A donor with three different masses

The masses along x, y and z are 1, 5/3 and 4. In effective atomic units H = ½p_x² + 0.3p_y² + 0.125p_z² − 1/r. Enclose E, the second level with odd parity under x → −x, odd parity under y → −y and odd parity under z → −z, in the 3D continuum.

Bounds are rounded outwards (lower ones down, upper ones up). Gaps and percentages come from the printed numbers.

Lowering every inverse mass to 0.25 leaves a Coulomb level with n = 5, so E ≥ −1/(2·0.25·5²) ≥ −0.08000.

To prove E ≥ ε, show that H − ε has at most one negative eigenvalue. For a share t of the kinetic energy, write H − ε = [t(p² + λ²)/2 − 1/r] + W. The bracket is diagonal in the Sturmians, which are Coulomb functions with the common exponent λ and ⟨1/r⟩ = 1. Its entries are tλn − 1, with n = radial nodes + ℓ + 1, so only the first few are negative. W is a sum of squares ‖Xψ‖². Projecting each Xψ on a few Sturmians can only lower it, and leaves a finite matrix (Bazley–Fox).

Take t = 0.25, λ = 0.63 and ε = −0.04962, so that W = 0.375p_x² + 0.175p_y² + 0.0000075. Drop the last term, which is positive. Let c₁ to c₅ be ψ's coefficients on (nℓ, abs(m)) = (4f, 2), (5f, 2), (6f, 2), (6h, 4), (6h, 2). The bracket is nonnegative on all others, and on these it gives
  −0.37c₁² − 0.2125c₂² − 0.055c₃² − 0.055c₄² − 0.055c₅².
Projected on n ≤ 5, the term in p_x² adds
  0.2970(c₁ + (5√2/44)c₂ − (1/11)c₃ − (7√15/44)c₄ + (7√5/44)c₅)²
  + 0.1611(c₂ + (√2/3)c₃ + (√30/30)c₄ − (√10/30)c₅)²
  + 0.1181(c₃)²
  + 0.1181(c₄)²
  + 0.1181(c₅)².
The term in p_y² adds
  0.1386(c₁ + (5√2/44)c₂ − (1/11)c₃ + (7√15/44)c₄ + (7√5/44)c₅)²
  + 0.07517(c₂ + (√2/3)c₃ − (√30/30)c₄ − (√10/30)c₅)²
  + 0.05513(c₃)²
  + 0.05513(c₄)²
  + 0.05513(c₅)².
The sum has the diagonal 0.0656, 0.0350, 0.174, 0.291, 0.176. Eliminating c₅ down to c₁ gives the pivots 0.176, 0.284, 0.170, −0.030, 0.121. With only one negative pivot, E ≥ −0.04962.

Now every square is projected on n ≤ N + 1 and ℓ ≤ max ℓ + 1. The upper bound is Rayleigh–Ritz's on n ≤ N, with its own λ, and both are checked in interval arithmetic.
N | max ℓ | functions | λ | t | lower | upper | gap/binding | seconds, given λ
5 | 4 | 2 | 0.55 | 0.25 | −0.0431 | −0.0321 | 0.30 | 0.08
6 | 5 | 5 | 0.55 | 0.25 | −0.0395 | −0.0334 | 0.17 | 0.08
8 | 7 | 14 | 0.55 | 0.24 | −0.03688 | −0.03577 | 0.030 | 0.09
10 | 9 | 30 | 0.55 | 0.24 | −0.036510 | −0.036383 | 0.0035 | 0.1
13 | 12 | 70 | 0.55 | 0.24 | −0.0364628 | −0.0364565 | 1.7e-4 | 0.1
17 | 13 | 154 | 0.55 | 0.24 | −0.03646032 | −0.03645976 | 1.5e-5 | 0.2
23 | 15 | 336 | 0.55 | 0.24 | −0.036460109 | −0.036460064 | 1.2e-6 | 0.4
31 | 18 | 672 | 0.55 | 0.24 | −0.0364600949 | −0.0364600910 | 1.1e-7 | 2
The binding energy obeys 0.0364600910 ≤ −E ≤ 0.0364600949, and relative gaps use its lower end. The earlier lower bounds fall short of the best upper one by 119% (heaviest mass) and 36% (the worked projection).

At N = 17 and ε = −0.03646032, W = 0.38p_x² + 0.18p_y² + 0.005p_z² + 0.00016032. Without the term in p_x², the bound is −0.060; without p_y², the bound is −0.049; without p_z², the bound is −0.03690.

Keeping only the lowest angular momenta, at N = 17 and the same λ, with t searched afresh:
max ℓ | its weight in ψ at N = 31 (uncertified) | lower | upper
3 | 0.8584 | −0.0419 | −0.0324
5 | 0.1189 | −0.03735 | −0.03555
7 | 0.0198 | −0.03658 | −0.03629
9 | 0.0026 | −0.036472 | −0.036437
11 | 2.9e-4 | −0.0364614 | −0.0364574

The best Ritz function's moments (uncertified) are ⟨1/r⟩ ≈ 0.0729, ⟨x²⟩ ≈ 129, ⟨y²⟩ ≈ 103, ⟨z²⟩ ≈ 91.6, ⟨p_x²⟩ ≈ 0.0281, ⟨p_y²⟩ ≈ 0.0392 and ⟨p_z²⟩ ≈ 0.0852.

Other levels, bounded the same way:
sector | level | lower | upper | level − E ≥ | ≤
even in x, even in y, even in z | 1 | −0.899439 | −0.899342 | −0.862979 | −0.862881
even in x, even in y, odd in z | 1 | −0.299222 | −0.299217 | −0.262762 | −0.262756
even in x, odd in y, even in z | 1 | −0.216464 | −0.216462 | −0.180004 | −0.180001
odd in x, odd in y, odd in z | 1 | −0.055050 | −0.055049 | −0.018590 | −0.018588

Varying the mass along z:
mass along z | binding at least | at most
1.2 | 0.025083 | 0.025085
2.8 | 0.032794 | 0.032795
4 | 0.036460 | 0.036461
5.6 | 0.040151 | 0.040153